Weighted clusters for a compass–Heisenberg-type model on the square-octagon lattice, K = (1, 1), J = −0.1

Spins 1/2 with Pauli matrices σ = (X, Y, Z) sit on the infinite square-octagon lattice (4.8²). Its 2D cell has four sites (A1 to A4), and A3(0,−1) is A3 shifted by (0,−1) cells. Each cell's six bonds form two symmetry classes:
class 1, K₁ = 1: x-bonds A1–A2, A1–A4, A2–A3, A3–A4 (making squares)
class 2, K₂ = 1: y-bond A1–A3(0,−1); z-bond A2–A4(1,0) (making dimers)
H = Σ K σᵞᵢσᵞⱼ + J Σ σᵢ·σⱼ counts each bond once, with J = −0.1. Here γ is the bond's own axis. Bound the ground-state energy per site, e.

Bounds are rounded outwards (lower ones down, upper ones up). Gaps and percentages come from the printed numbers.

Let k₁, k₂ be the means of ⟨σᵞσᵞ⟩ over each class and c₁, c₂ those of ⟨σ·σ⟩ over each class. Then e = k₁ + 0.5 k₂ − 0.1 c₁ − 0.05 c₂. A symmetry that permutes the bonds' axes permutes X, Y and Z with them, by a rotation that includes time reversal if the permutation is odd. One bond is diagonal in Bell states, with levels −0.7, −1.1, 0.9, 0.9. Term by term, e ≥ −(3/2) × 1.1 = −1.6500.

Any state bounds e from above. These repeat a unit along the given cell vectors, perhaps with commuting or disjoint gates on top, so that interval arithmetic can evaluate them on the infinite lattice.
optimized unit | repeated by | e ≤
four unentangled spins | (1,0) (0,1) | −0.95 + 10⁻⁶
four spins with 6 commuting gates exp(−iθSᶻSᶻ), one a bond, in local axes | (1,0) (0,1) | −1.0280
one 16-site cluster | (2,0) (0,2) | −0.9947
one 16-site and one 8-site cluster joined by six 4-site gates | (2,0) (0,3) | −1.0296

For Anderson's cluster bound, spread one cell's total couplings, 4 for k₁, 2 for k₂, −0.4 for c₁ and −0.2 for c₂, over the matching terms in a cluster, to make an operator W. Averaged over its symmetry copies, ⟨W⟩ = 4e in the ground state, so e ≥ λ/4 for its lowest eigenvalue λ. The weights can be tuned, and other terms added with weights that cancel over equivalent places, since neither changes that average. These are six of 44 clusters tried with tuned weights, each the best trade-off of bound and simplicity in its size range, except IV, picked as a weaker contrast:
I, A1 with its three neighbours and one further site: A1, A3(0,−1), A2, A4, A3
II, A1 with its three neighbours and three further sites: A1, A3(0,−1), A2, A4, A3, A2(−1,0), A4(1,0)
III, a class-1 square with its four neighbours: A1, A2, A3, A4, A1(0,1), A2(−1,0), A3(0,−1), A4(1,0)
IV, an octagon: A1, A2, A4(1,0), A1(1,0), A3(1,−1), A4(1,−1), A2(0,−1), A3(0,−1)
V, A1 with its three neighbours and six further sites: A1, A3(0,−1), A2, A4, A3, A1(0,1), A2(−1,0), A4(1,0), A2(0,−1), A4(0,−1)
VI, a class-2 bond with its four neighbours and eight further sites: A1, A3(0,−1), A2, A4, A2(0,−1), A4(0,−1), A3, A1(0,−1), A1(0,1), A3(0,−2), A2(−1,0), A4(1,0), A2(−1,−1), A4(1,−1)

The table has certified lower bounds on e, with the number of free weights in brackets. The gap is from a row's best bound to the best trial state's energy, relative to that energy's magnitude, 1.0296.
cluster | sites | bonds by class | equal weights | tuned weights | added pair terms | added four-site terms | gap | seconds
I | 5 | 4+1 | −1.1844 | −1.0931 (2) | −1.0494 (8) | −1.0494 (15) | 1.9% | 0.1
II | 7 | 4+3 | −1.0581 | −1.0419 (4) | −1.0398 (22) | not run | 0.99% | 0.4
III | 8 | 4+4 | −1.0397 | none free | none free | none free | 0.98% | 0.3
IV | 8 | 4+4 | −1.1575 | none free | none free | none free | 12% | 0.3
V | 10 | 6+4 | −1.0583 | −1.0346 (8) | −1.0320 (48) | not run | 0.23% | 6
VI | 14 | 8+7 | −1.0375 | −1.0313 (6) | −1.0308 (41) | not run | 0.12% | 31
On VI, tuned weights close 78% of the gap from −1.0375 and added pair terms 6.3%. The 7 sites of II beat the 8 of IV by 0.1177.

Number the sites of V from 1 to 10. Each row's terms share its weight evenly.
for | terms | equal weight | mean in a ground state of that W | tuned weight
k₁ | 1–3, 1–4 | 4/3 | −0.866 | 2.09
k₁ | 2–9, 2–10 | 4/3 | −0.954 | 0.14
k₁ | 3–5, 4–5 | 4/3 | −0.805 | 1.77
k₂ | 1–2 | 0.5 | −0.220 | 0.57
k₂ | 3–8, 4–7 | 1 | −0.433 | 0.98
k₂ | 5–6 | 0.5 | −0.460 | 0.45
c₁ | 1–3, 1–4 | −2/15 | −0.555 | −0.2
c₁ | 2–9, 2–10 | −2/15 | −0.549 | −0.03
c₁ | 3–5, 4–5 | −2/15 | −0.589 | −0.17
c₂ | 1–2 | −0.05 | 0.862 | −0.15
c₂ | 3–8, 4–7 | −0.1 | 0.940 | −0.05
c₂ | 5–6 | −0.05 | 0.981 | 0
Equal weights let k₁ be −0.954 on 2–9 but −0.805 on the equivalent 3–5. Tuning gives these two terms the weights 0.070 and 0.89, and both means become −0.897 in a mixture of the tuned W's lowest states. With these rounded weights, interval Cholesky factorization proves W ≥ −4.1384, so e ≥ −1.0346.

That optimum still tells apart operators that the lattice makes equivalent. Added terms equalize the set below, the best of up to four tried, using two of the 40 further free weights.
added terms | mean beforehand | weight
X₁X₅ | 0.879 | −0.33
X₃X₄ | 0.880 | −0.07
X₉X₁₀ | 0.981 | 0.4
The twelve earlier weights are now 1.95, 0.92, 1.13, 0.85, 0.79, 0.36, −0.2, −0.02, −0.18, −0.14, −0.06, 0. With this rounding, W ≥ −4.1297, so e ≥ −1.0325, a gain of 0.0021. The table's −1.0320 comes from a separate certificate, with all 48 free weights tuned to seven decimals.

The best lower bound is the table's entry for VI with added pair terms, whose certificate isn't printed. So −1.0308 ≤ e ≤ −1.0296. Diagonalizing 16 sites with periods (2,0) (0,2) gives an uncertified −1.0301.

Retuning cluster V, without added terms, at other values of J gives these bounds, beside its uncertified means:
J | e ≥ | k₁ | k₂ | c₁ | c₂
−0.7 | −1.3518 | −0.40 | −0.52 | 0.78 | 0.43
−0.5 | −1.1693 | −0.54 | −0.48 | 0.54 | 0.48
−0.3 | −1.0549 | −0.75 | −0.40 | 0.01 | 0.70
0.1 | −1.2454 | −0.90 | −0.30 | −1.12 | −1.56
0.3 | −1.6483 | −0.84 | −0.35 | −1.33 | −1.55
0.7 | −2.5247 | −0.75 | −0.40 | −1.49 | −1.51
Used as a trial state at another J, the original ground state has energy e + (c₁ + 0.5 c₂)(J + 0.1), which can't be below that row's bound. Since e ≤ −1.0296, J = 0.1 gives c₁ + 0.5 c₂ ≥ (−1.2454 + 1.0296)/0.2 ≥ −1.079 and J = −0.3 gives c₁ + 0.5 c₂ ≤ (−1.0549 + 1.0296)/(−0.2) ≤ 0.127.